Stability against breakup of charges (−1, −2, +3, +2, −2) of masses (10, 3, 1, 1, 1)

Five point charges move in continuous three-dimensional space, with H = Σ pᵢ²/2mᵢ + Σᵢ<ⱼ qᵢqⱼ/rᵢⱼ and ħ = 1. Particles 1 to 5 have charges −1, −2, +3, +2, −2 and masses 10, 3, 1, 1, 1. E is the bottom of the spectrum, at zero total momentum. Labels such as 13 name groups of particles. Is there a bound state, and by how much?

All bounds are rounded outwards (lower ones down, upper ones up), with T rounded up. Percentages come from the printed numbers and, except the first trial function's, are rounded down.

By the HVZ theorem the continuum starts at the lowest breakup into two fragments. A trial energy proves binding only against lower bounds on those. A fragment with no attraction counts as 0, and a pair with attraction −g/r and ν = 1/mᵢ + 1/mⱼ has −g²/(2ν). Triples are bounded below by a verified local energy (Barta) or by their pairs, and quadruples by a splitting into triples. Upper bounds come from Gaussians or from their own breakups. Rounded outwards:
13: g = 3, ν = 1.1, energy [−4.0910, −4.0909]
14: g = 2, ν = 1.1, energy [−1.8182, −1.8181]
23: g = 6, ν = 4/3, energy −13.5
24: g = 4, ν = 4/3, energy −6
35: g = 6, ν = 2, energy −9
45: g = 4, ν = 2, energy −4
123: [−14.8696, −14.8310], at least 9.8% below its pair 23
124: [−6.0116, −6.0000], not shown to be below its pair 24
134: [−4.1014, −4.0909], not shown to be below its pair 13
135: [−10.3456, −10.3256], at least 14% below its pair 35
145: [−4.0193, −4.0071], at least 0.17% below its pair 45
234: [−13.5237, −13.5000], not shown to be below its pair 23
235: [−15.5296, −15.4926], at least 14% below its pair 23
245: [−6.0132, −6.0000], not shown to be below its pair 24
345: [−9.0166, −9.0000], not shown to be below its pair 35
1234: [−16.3923, −15.3181]
1235: [−15.9628, −15.4926]
1245: [−6.2946, −6.0000]
1345: [−11.4021, −10.8181]
2345: [−19.3755, −17.7392]

The breakups are:
fragments | their charges | energy
123 + 45 | 0, 0 | [−18.8696, −18.8310]
2345 + 1 | +1, −1 | [−19.3755, −17.7392]
145 + 23 | −1, +1 | [−17.5193, −17.5071]
235 + 14 | −1, +1 | [−17.3478, −17.3107]
135 + 24 | 0, 0 | [−16.3456, −16.3256]
1235 + 4 | −2, +2 | [−15.9628, −15.4926]
1234 + 5 | +2, −2 | [−16.3923, −15.3181]
124 + 35 | −1, +1 | [−15.0116, −15.0000]
234 + 15 | +3, −3 | [−13.5237, −13.5000]
1345 + 2 | +2, −2 | [−11.4021, −10.8181]
245 + 13 | −2, +2 | [−10.1042, −10.0909]
345 + 12 | +3, −3 | [−9.0166, −9.0000]
1245 + 3 | −3, +3 | [−6.2946, −6.0000]
134 + 25 | +4, −4 | [−4.1014, −4.0909]
125 + 34 | −5, +5 | 0
The threshold is in [−19.3755, −18.8310]. If the lowest breakup has oppositely charged fragments, their 1/r tail binds them. So it's enough to get below the breakups whose fragments aren't oppositely charged, which lie at or above −18.8696 (123 + 45).

A first trial function is exp(−Σ aᵢⱼrᵢⱼ²), with a₁₃ = 0.30, a₁₄ = 0.0097, a₂₃ = 5.7, a₂₄ = 0.017, a₃₅ = 0.017, a₄₅ = 1.1 and the rest zero. Its kinetic energy is (3/2)Σaν ≈ (3/2)(0.30 × 1.1 + 0.0097 × 1.1 + 5.7 × 4/3 + 0.017 × 4/3 + 0.017 × 2 + 1.1 × 2) ≈ 15.30. Each ⟨1/r⟩ is √(8/(πΩ)), where Ω is the pair's resistance in a network of conductances aᵢⱼ: Ω₁₂ = 3.422, Ω₁₃ = 3.252, Ω₁₄ = 25.01, Ω₁₅ = 25.22, Ω₂₃ = 0.1751, Ω₂₄ = 23.25, Ω₂₅ = 23.44, Ω₃₄ = 23.21, Ω₃₅ = 23.40, Ω₄₅ = 0.9006. The potential energy is 2 × 0.8626 − 3 × 0.8849 − 2 × 0.3191 + 2 × 0.3178 − 6 × 3.814 − 4 × 0.3309 + 4 × 0.3296 + 6 × 0.3312 − 6 × 0.3299 − 4 × 1.682 ≈ −30.54. The total, about −15.24, is 21% short of −19.3755.

Sums of such Gaussians, with every aᵢⱼ locally optimized as a random search adds terms, under a growing cap on their widths, give in ball arithmetic the upper bounds U. Margins are relative, and rounded down.
Gaussians | U | margin below −19.3755 | below −18.8310 (no proof) | seconds
1 | −15.78 | −18.6% | −16.3% | 0.07
4 | −18.12 | −6.48% | −3.78% | 0.3
12 | −18.72 | −3.39% | −0.590% | 1.2
35 | −18.8213 | −2.87% | −0.0516% | 2.6
100 | −18.8306 | −2.82% | −0.00213% | 6.7
300 | −19.1846 | −0.986% | 1.87% | 34

U first passes −18.8696 with 300 Gaussians, so the system is bound. But U doesn't get below −19.3755, so no least binding energy is proved. A separate splitting of H into triples gives E ≥ −24.047, so the binding energy is at most 5.22.

In the last trial state (⟨1/r⟩ is rounded so as to raise the energy, and ⟨r⟩ is uncertified):
pairs | qᵢqⱼ | ⟨1/r⟩ | ⟨r⟩ | ⟨r⟩ of the pair alone
12 | +2 | 1.8634 | 0.696 | –
13 | −3 | 2.1116 | 0.691 | 0.550
14 | −2 | 1.5800 | 0.929 | 0.825
15 | +2 | 1.2656 | 1.03 | –
23 | −6 | 4.1115 | 0.378 | 0.333
24 | −4 | 1.5692 | 0.960 | 0.500
25 | +4 | 1.4312 | 0.958 | –
34 | +6 | 1.2916 | 1.02 | –
35 | −6 | 1.7265 | 0.922 | 0.500
45 | −4 | 1.8251 | 0.806 | 0.750
Its potential energy is thus V ≤ −38.367, and its kinetic energy is found to be T ≤ 3.1824/m₁ + 9.9415/m₂ + 10.201/m₃ + 2.6824/m₄ + 2.6699/m₅. For other masses the same state, best dilated, gives E ≤ −V²/(4T). That proves binding if it's below each breakup whose fragments don't have opposite charges, since a 1/r tail binds any that do. For a fragment of three or more, lighter particles keep the lower bound, and ones f times as heavy at worst multiply it by f. For example:
change | T | E ≤ | those breakups ≥ | verdict
m₁ × 0.8 | 19.265 | −19.102 | −18.870 (123 + 45) | bound
m₁ × 1.25 | 19.122 | −19.245 | −22.587 (123 + 45) | undecided
m₂ × 0.8 | 20.014 | −18.387 | −18.870 (123 + 45) | undecided
m₂ × 1.25 | 18.523 | −19.867 | −22.587 (123 + 45) | undecided
m₃ × 0.8 | 21.736 | −16.930 | −18.870 (123 + 45) | undecided
m₃ × 1.25 | 17.146 | −21.463 | −22.587 (123 + 45) | undecided
m₄ × 0.8 | 19.856 | −18.533 | −18.426 (123 + 45) | bound
m₄ × 1.25 | 18.649 | −19.733 | −19.315 (123 + 45) | bound
m₅ × 0.8 | 19.853 | −18.536 | −18.426 (123 + 45) | bound
m₅ × 1.25 | 18.652 | −19.730 | −19.315 (123 + 45) | bound